A two-dimensional electron and a repulsive charge in a magnetic field and a parabolic dot: moment bounds

In effective atomic units H = ½(p + A)² + 2r² + 1/r in the continuum plane, with A_φ = 1.5r and no spin. Enclose E, the lowest level that goes as e^(imφ) with m = −2.

Bounds are rounded outwards (lower ones down, upper ones up). Gaps and percentages come from the printed numbers.

The radial potential is 2/r² + 1/r − 3 + 3.125r². Without the charge, the lowest radial function is g = r² exp(−1.25r²), at 4.5. Write E = 4.5 − b. Then b < 0, and g as a trial gives b ≥ −1.06 > −2.5.

The true radial function ψ is positive, so μⱼ = ∫rʲgψ dr are moments of a positive measure. Testing the equation against rʲg gives (b + 2.5j)μⱼ₊₁ = −μⱼ + ½j(j + 4)μⱼ₋₁. From μ₀ = 1,
  μ₁ = −1/b
  μ₂ = (−μ₁ + (5/2)μ₀)/(b + 2.5) = (2 + 5b)/[b(5 + 2b)]
  μ₃ = (−μ₂ + 6μ₁)/(b + 5) = (−32 − 17b)/[b(5 + 2b)(5 + b)]
  μ₄ = (−μ₃ + (21/2)μ₂)/(b + 7.5) = (274 + 601b + 105b²)/[b(5 + 2b)(5 + b)(15 + 2b)]
  μ₅ = (−μ₄ + 16μ₃)/(b + 10) = (−7954 − 5705b − 649b²)/[b(5 + 2b)(5 + b)(15 + 2b)(10 + b)]
  μ₆ = (−μ₅ + (45/2)μ₄)/(b + 12.5) = (139208 + 294190b + 75593b² + 4725b³)/[b(5 + 2b)(5 + b)(15 + 2b)(10 + b)(25 + 2b)]

So every Hankel determinant of the moments is positive. Each is cleared of positive factors here, and solved within the interval left so far.
  μ₀μ₂ − μ₁²: −1 + b² > 0, so b ≤ −1.0000.
  μ₁μ₃ − μ₂²: 140 + 45b − 111b² − 25b³ > 0, so b ≥ −1.0465.
  3×3, from μ₀ to μ₄: −10750 + 15875b + 39650b² − 4050b³ − 25360b⁴ − 8734b⁵ − 800b⁶ > 0, so b ≤ −1.0286.
  3×3, from μ₁ to μ₅: 17324000 + 23401750b − 1702475b² − 16301950b³ − 11042980b⁴ − 3157142b⁵ − 403830b⁶ − 18800b⁷ > 0, so b ≥ −1.0300.
  4×4, from μ₀ to μ₆: 239549312500 + 605991187500b + 103031753125b² − 878160187500b³ − 765632372500b⁴ + 46351587000b⁵ + 356142656000b⁶ + 212380309400b⁷ + 63062835200b⁸ + 10829239920b⁹ + 1087387932b¹⁰ + 59162400b¹¹ + 1344000b¹² > 0, so b ≤ −1.0294.

To illustrate, take b a little off the final result. At b = −1.04, μ₁ to μ₅ are 0.961538, 1.05374, 1.19078, 1.52841 and 1.95581, and the matrix from μ₁ has pivots 0.962, 0.0360 and −0.91. At b = −1.02, μ₁ to μ₄ are 0.980392, 1.02676, 1.22000 and 1.47546, and the matrix from μ₀ has pivots 1.00, 0.0656 and −0.27. So both are excluded.

Exact root isolation continues this, with abs(b) taken at the last upper bound:
last moment | degree in b | b ≥ | b ≤ | gap/abs(b) | seconds
μ₂ | 2 | −1.060 | −1.000 | 0.058 | <0.001
μ₃ | 3 | −1.047 | −1.000 | 0.046 | 0.001
μ₄ | 6 | −1.047 | −1.028 | 0.018 | 0.003
μ₅ | 7 | −1.0300 | −1.0286 | 0.0014 | 0.003
μ₆ | 12 | −1.02995 | −1.02940 | 5.3e-4 | 0.007
μ₇ | 14 | −1.029462 | −1.029405 | 5.5e-5 | 0.007
μ₈ | 20 | −1.029462 | −1.029439 | 2.2e-5 | 0.02
μ₉ | 22 | −1.0294418 | −1.0294390 | 2.7e-6 | 0.02
μ₁₀ | 30 | −1.0294418 | −1.0294406 | 1.2e-6 | 0.03
μ₁₁ | 33 | −1.02944084 | −1.02944068 | 1.6e-7 | 0.04
So 5.52944068 ≤ E ≤ 5.52944084. First-order theory gives b ≈ −√2.5·Γ(5/2)/Γ(3) ≈ −1.0509, which overstates the repulsion by 2.1%.